Casimir bounds for spins 1 on a ring of 16 with third-neighbour bonds

All 16 sites have spin s = 1. H = Σ J Sᵢ·Sⱼ over 32 bonds:
J = 3 on 1–4, 1–14, 2–5, 2–15, 3–6, 3–16, 4–7, 5–8, 6–9, 7–10, 8–11, 9–12, 10–13, 11–14, 12–15, 13–16
J = 2 on 1–2, 1–16, 2–3, 3–4, 4–5, 5–6, 6–7, 7–8, 8–9, 9–10, 10–11, 11–12, 12–13, 13–14, 14–15, 15–16
Bound E₀, the lowest of its 4.3×10⁷ energies, by splitting H into solvable pieces.

Bounds, including those in the coupled state's steps, are rounded outwards (lower ones down, upper ones up). Gaps, the slack and its shares come from the printed numbers.

If H is a sum of pieces, E₀ is at least the sum of their lowest eigenvalues. S(A) sums the spins on the sites A, so S(A)² = Σ s(s+1) + 2Σ Sᵢ·Sⱼ. Two such spins of sizes a and b, coupled to c (written a ⊗ b → c), have S(A)·S(B) = [c(c+1) − a(a+1) − b(b+1)]/2. Images are under the 32 symmetries generated by (2 16)(3 15)(4 14)(5 13)(6 12)(7 11)(8 10) and (1 2 3 4 5 6 7 8 9 10 11 12 13 14 15 16).

Minimizing each bond, E₀ ≥ −16×2×1×(1 + 1) − 16×3×1×(1 + 1) = −160. That would need S₁·S(2,4,14,16) = −4×2 = −8, below its minimum −5.

A star is a site with some of its neighbours. A linear program shares the couplings among stars:
  0.5 S₁·S(2,4,14,16) ≥ −0.5×1×(4 + 1) = −2.5 [16 images]
  0.5 S₁·S(2,4,14) ≥ −0.5×1×(3 + 1) = −2 [32 images]
Pairs in several pieces get their full J: 4×0.5 = 2 on 1–2; 6×0.5 = 3 on 1–4 (and pairs equivalent by symmetry). So E₀ ≥ −16×2.5 − 32×2 = −104. Bicliques such as S(1,3)·S(2,4,16) gain nothing.

Any state's mean energy bounds E₀ from above. A collinear state with 2, 4, 6, 8, 10, 12, 14, 16 down satisfies every bond and gives −16×3 − 16×2 = −80. In a coupled state Sᵢ acts as gᵢS(A) (projection theorem), with g = 1 at first. Joining A to B adds the energy K times the product S(A)·S(B), where K = Σ J gᵢgⱼ over the bonds between them:
  Align S(2,4,6,16) to 4: g = 1/4.
  Align S(5,7,9,11) to 4: g = 1/4.
  S(2,4,6,16) with S₃, 4 ⊗ 1 → 3: product (12 − 20 − 2)/2 = −5, K = 2×2×(1/4) + 2×3×(1/4) = 2.5, energy −12.5; g scales by (20 − 5)/12 = 5/4 and −1/4.
  S(2,3,4,6,16) with S₁₄, 3 ⊗ 1 → 4: product (20 − 12 − 2)/2 = 3, K = 0, energy 0; g scales by (12 + 3)/20 = 3/4 and 1/4.
  S(5,7,9,11) with S₈, 4 ⊗ 1 → 3: product (12 − 20 − 2)/2 = −5, K = 2×3×(1/4) + 2×2×(1/4) = 2.5, energy −12.5; g scales by (20 − 5)/12 = 5/4 and −1/4.
  S(5,7,8,9,11) with S₁₃, 3 ⊗ 1 → 4: product (20 − 12 − 2)/2 = 3, K = 0, energy 0; g scales by (12 + 3)/20 = 3/4 and 1/4.
  S₁ with S(2,3,4,6,14,16), 1 ⊗ 4 → 3: product (12 − 2 − 20)/2 = −5, K = 2×2×(15/64) + 3×(15/64) + 3×(1/4) = 153/64, energy −765/64; g scales by (2 − 5)/12 = −1/4 and 5/4.
  S(1,2,3,4,6,14,16) with S₁₂, 3 ⊗ 1 → 4: product (20 − 12 − 2)/2 = 3, K = 0, energy 0; g scales by (12 + 3)/20 = 3/4 and 1/4.
  S(1,2,3,4,6,12,14,16) with S₁₅, 4 ⊗ 1 → 3: product (12 − 20 − 2)/2 = −5, K = 3×(225/1024) + 3×(1/4) + 2×(15/64) + 2×(225/1024) = 2373/1024, energy < −11.5869; g scales by (20 − 5)/12 = 5/4 and −1/4.
  S(5,7,8,9,11,13) with S₁₀, 4 ⊗ 1 → 3: product (12 − 20 − 2)/2 = −5, K = 3×(15/64) + 2×2×(15/64) + 3×(1/4) = 153/64, energy −765/64; g scales by (20 − 5)/12 = 5/4 and −1/4.
  S(1,2,3,4,6,12,14,15,16) with S(5,7…11,13), 3 ⊗ 3 → 0: product (0 − 12 − 12)/2 = −12, K > 2.558159, energy < −30.6979.
So E₀ ≤ −2×12.5 − 2×765/64 − 11.5869 − 30.6979 < −91.191, with S = 0.

method | certified E₀ | relative gap to −96.357
32 bonds | ≥ −160.000 | 66%
+ 176 stars | ≥ −104.000 | 7.9%
+ 48 bicliques | ≥ −104.000 | 7.9%
+ mixtures of S(A)², S(B)², S(A)·S(B) on pairs, ≤ 6 connected sites, stars or bicliques (0.1 s) | ≥ −104.000 | 7.9%
SDP, ⟨O†O⟩ ≥ 0 for O linear in the spins (8 moments, <0.1 s) | ≥ −160.001 | 66%
SDP, O quadratic (284 moments, 0.6 s) | ≥ −96.870 | 0.53%
collinear | ≤ −80.000 | 17%
coupled | ≤ −91.191 | 5.4%
matrix-product state (80 multiplets kept, S = 0, 2 s) | ≤ −96.357 | 0

Uncertified ⟨Sᵢ·Sⱼ⟩, averaged over images, in the matrix-product state (coupled state in brackets): −1.134 (−1.139) on 1–2, −1.251 (−1.140) on 1–4. The last split's slack, −96.357 + 104 = 7.643, divides among its pieces by how far their means in that state (from unrounded correlations) exceed their minima:
piece | mean | minimum | share with images
0.5 S₁·S(2,4,14) | −1.818 | −2 | 76%
0.5 S₁·S(2,4,14,16) | −2.386 | −2.5 | 24%